Classical Heisenberg spins on the triangular lattice, with J₁, J₂, J₃ and J₄

The infinite triangular lattice consists of the integer points (x, y), with metric R² = x² + xy + y². Each site has a classical unit vector S in three dimensions, and H = Σ J Sᵢ·Sⱼ, counting each pair once, with couplings labelled by symmetry class.

class | R² | example | pairs per site
1 | 1 | (0,0) to (1,0) | 3
2 | 3 | (0,0) to (1,1) | 3
3 | 4 | (0,0) to (2,0) | 3
4 | 7 | (0,0) to (2,1) | 6

Bound the ground-state energy per site, E₀, for (J₁, J₂, J₃, J₄) = (12, 2, 1, −1), (−12, −3, 1, 1), (10, 3, 1, 1) and (12, 1, 4, −1).

The Luttinger–Tisza method relaxes |S| = 1 on every site to ⟨|S|²⟩ = 1 on average. The energy is then a quadratic form in Fourier modes, so E₀ ≥ min λ(k), where λ is Λ = ½ Σ J e^(ik·r), summed over the separations r. Here k·r = ux + vy.
Λ = J₁(cos u + cos(u−v) + cos v) + J₂(cos(2u−v) + cos(u+v) + cos(u−2v)) + J₃(cos 2u + cos(2u−2v) + cos 2v) + J₄(cos(3u−v) + cos(3u−2v) + cos(2u+v) + cos(2u−3v) + cos(u+2v) + cos(u−3v))

Symmetric points of the zone give:
k₁ = (0°, 0°): 3J₁ + 3J₂ + 3J₃ + 6J₄
k₂ = (180°, 0°): 3J₃ − J₁ − J₂ − 2J₄
k₃ = (−120°, 120°): (6J₂ − 3J₁ − 3J₃ − 6J₄)/2

For (12, 2, 1, −1), in terms of each class's mean C = ⟨Sᵢ·Sⱼ⟩, the energy per site is E = 36C₁ + 6C₂ + 3C₃ − 6C₄ ≥ −51. A squared sum of the spins a, b, c, … of a cluster is never negative, and averaging it over the cluster's symmetry images constrains these means. Brackets give the classes of its pairs.
On the rectangle a (0,0), b (2,0), c (−1,2), d (1,2) [ac, bd in class 2; ab, cd in 3; ad, bc in 4], ⟨|c + d − a − b|²⟩ = 4 − 4C₂ + 4C₃ − 4C₄, so L₁ = 1 − C₂ + C₃ − C₄ ≥ 0.
On the 6-site cluster a (1,0), b (3,0), c (0,1), d (1,1), e (0,2), f (2,2) [ac, ad, cd, ce, de in 1; ae, bd, bf, df in 2; ab, ef in 3; af, bc, be, cf in 4], ⟨|a − b + 2c + 2d + e − f|²⟩ = 12 + 24C₁ − 4C₂ − 4C₃ − 12C₄, so L₂ = 3 + 6C₁ − C₂ − C₃ − 3C₄ ≥ 0.
On the centred hexagon a (1,0), b (2,0), c (0,1), d (1,1), e (2,1), f (0,2), g (1,2) [ab, ac, ad, bd, be, cd, cf, de, df, dg, eg, fg in 1; ae, af, bc, bg, cg, ef in 2; ag, bf, ce in 3], ⟨|a + b + c + 2d + e + f + g|²⟩ = 10 + 36C₁ + 12C₂ + 6C₃, so L₃ = 5 + 18C₁ + 6C₂ + 3C₃ ≥ 0. So E + 13 = (3/5)L₁ + (9/5)L₂ + (7/5)L₃ ≥ 0.
In floating point, λ = 39, −9, −21/2 at the symmetric points. A numerical search suggests the line k = (2q, q). Along it, with t = cos q, λ = −32t⁵ − 8t⁴ + 56t³ + 36t² − 13, which is least at t = 0. The least found is −13, at k = (180°, 90°).
Coplanar spins at azimuth k·r on the site at r, with k = (180°, 90°), all at polar angle 90° (as whenever none is given), have C = (−1/3, 1/3, −1/3, 1/3) and E = −13. So E₀ = −13. Relative to the size of the upper bound, the gaps were 292% (bonds) and 0 (squares). The lower bound used only ⟨|S|²⟩ = 1, so it holds for every mode. The uniform mode has eigenvalue 39, so at magnetization M, E ≥ −13 + 52M², and a field h ≥ 104, which adds −hM, saturates the spins.

For (−12, −3, 1, 1), E = −36C₁ − 9C₂ + 3C₃ + 6C₄ ≥ −54.
On (0,0), (1,0), (2,0) [ab, bc in 1; ac in 3], ⟨|2b − a − c|²⟩ = 6 − 8C₁ + 2C₃, so L₄ = 3 − 4C₁ + C₃ ≥ 0.
On (0,0), (1,0), (2,1) [ab in 1; bc in 2; ac in 4], ⟨|2b − a − c|²⟩ = 6 − 4C₁ − 4C₂ + 2C₄, so L₅ = 3 − 2C₁ − 2C₂ + C₄ ≥ 0.
On (0,0), (0,1), (2,1) [ab in 1; bc in 3; ac in 4], ⟨|a − 2b + c|²⟩ = 6 − 4C₁ − 4C₃ + 2C₄, so L₆ = 3 − 2C₁ − 2C₃ + C₄ ≥ 0. So E + 36 = 6L₄ + (9/2)L₅ + (3/2)L₆ ≥ 0.
Here λ = −36, 16, 9/2 at the symmetric points. The least found is −36, at k₁.
Collinear spins with k = (0°, 0°) have C = (1, 1, 1, 1) and E = −36. So E₀ = −36. The gaps were 50% (bonds) and 0 (squares).

For (10, 3, 1, 1), E = 30C₁ + 9C₂ + 3C₃ + 6C₄ ≥ −48.
On the sites of L₁, ⟨|a − b − c + d|²⟩ = 4 − 4C₂ − 4C₃ + 4C₄, so L₇ = 1 − C₂ − C₃ + C₄ ≥ 0.
On a (1,0), b (2,0), c (−1,1), d (0,3) [ab in 1; ac in 2; ad, bc, bd, cd in 4], ⟨|a + b + c + d|²⟩ = 4 + 2C₁ + 2C₂ + 8C₄, so L₈ = 2 + C₁ + C₂ + 4C₄ ≥ 0. So E + 12 = (45/28)L₃ + (12/7)L₇ + (15/14)L₈ + (3/28)(1 − C₃) ≥ 0.
Here λ = 48, −12, −21/2 at the symmetric points. The least found is −12, at k₂.
Collinear spins with k = (180°, 0°) have C = (−1/3, −1/3, 1, −1/3) and E = −12. So E₀ = −12. The gaps were 300% (bonds) and 0 (squares).

For (12, 1, 4, −1), E = 36C₁ + 3C₂ + 12C₃ − 6C₄ ≥ −57.
On a (−1,−1), b (0,0), c (1,0), d (0,1) [bc, bd, cd in 1; ab in 2; ac, ad in 4], L₉ = ⟨|2b + c + d − a|²⟩ = 7 + 10C₁ − 4C₂ − 4C₄ ≥ 0.
On a (0,0), b (1,0), c (2,0), d (0,1), e (1,1), f (0,2) [ab, ad, bc, bd, be, ce, de, df, ef in 1; ae, bf, cd in 2; ac, af, cf in 3], ⟨|a + b + c + d + e + f|²⟩ = 6 + 18C₁ + 6C₂ + 6C₃, so L₁₀ = 1 + 3C₁ + C₂ + C₃ ≥ 0. So E + 18 = (30/11)L₁ + (9/11)L₉ + (102/11)L₁₀ + (3/11)(1 − C₂) ≥ 0.
Here λ = 45, 1, −18 at the symmetric points. The least found is −18, at k₃.
Coplanar spins with k = (120°, −120°) have C = (−1/2, 1, −1/2, −1/2) and E = −18. So E₀ = −18. The gaps were 217% (bonds) and 0 (squares).